The mixture A₅B in a three-dimensional trap, with Gaussian forces

Five bosons A of mass 1 and one particle B of mass 3 move in ℝ³, each with p²/2m + ½mx² (ħ = ω = 1). A pair at distance r has V = exp(−r²) for AA and V = exp(−r²) for AB. E is the ground-state energy.

Bounds, including those on the pairs' levels, are rounded outwards (lower ones down, upper ones up). The gap and its percentage come from the printed numbers.

The total mass is 5 + 3 = 8. Post's identity makes H − 3/2 a sum of pair terms ½wp² + ½kr² + V, with k = mm′/8 and w = (m + m′)²/(8mm′). Bazley's projection certifies their levels.
pair | number | k | w | √(wk) | first order | level ≥
AA | 10 | 1/8 | 1/2 | 0.2500 | 0.3750 + 0.1925 | 0.5110
AB | 5 | 3/8 | 2/3 | 0.5000 | 0.7500 + 0.2806 | 0.9845
So E ≥ 1.5 + 10 × 0.5110 + 5 × 0.9845 = 11.5325.

The internal kinetic energy of A₅ can be reshared, since any normalized mix of pᵢ − P/N, pⱼ − P′/N′ and two species' relative momentum is conjugate to r, with P and P′ their total momenta. A share s from N bosons of total mass M gives like pairs w = 4s/M, and n unlike pairs √w = Σ√(s(N − 1)²/Mn) + √((M + M′)²/8MM′n). A gives 0.62 (was 5/8) to AA and 0.38 (was 3/8) to AB (0.18 s to optimize).
pair | w, rounded down | √(wk) | first order | level ≥
AA | 0.62 × 4/5 ≥ 0.49600 | 0.2490 | 0.3735 + 0.1932 | 0.5098
AB | [√(0.38 × 16/25) + √(8/75)]² ≥ 0.67199 | 0.5020 | 0.7530 + 0.2796 | 0.9868
Now E ≥ 1.5 + 10 × 0.5098 + 5 × 0.9868 = 11.5320.

From above take exp(−½Σar²), with a = 0.083 for AA and 0.29 for AB. A pair has ⟨r²⟩ = (3/2)R and ⟨exp(−r²)⟩ = (1 + R)^(−3/2), where R is its resistance in a network of conductances a. Modes within A have stiffness 5 × 0.083 + 1 × 0.29 = 0.705. Energies are rounded up.
pair | R | (3/4)a(1/m + 1/m′) | (3/4)kR | ⟨V⟩ | all such pairs
AA | 2/0.705 ≈ 2.837 | 0.1245 | 0.2660 | 0.1331 | 5.2360
AB | (4/5)/0.705 + 1/1.450 ≈ 1.8244 | 0.2900 | 0.5132 | 0.2107 | 5.0695
With the centre of mass, E ≤ 11.8055.

So 11.5325 ≤ E ≤ 11.8055. The gap 0.2730 is 11% of the trial state's Σ|⟨V⟩| = 2.38, and resharing left a wider one, 0.2735, with its rounded shares and levels. Gaussians of the unrounded widths overshoot the reshared levels by totals of 0.2043 for AA and 0.0668 for AB, leaving 0.0024 for the trial state's extra kinetic energy and rounding.

Changing only AB gives:
V for AB | A's share to AB | Post | reshared | upper
−exp(−r²) | 0.67 | 8.706 | 8.975 | 9.373
0.5 exp(−r²) | 0.44 | 11.001 | 11.011 | 11.258
2 exp(−r²) | 0.33 | 12.331 | 12.334 | 12.793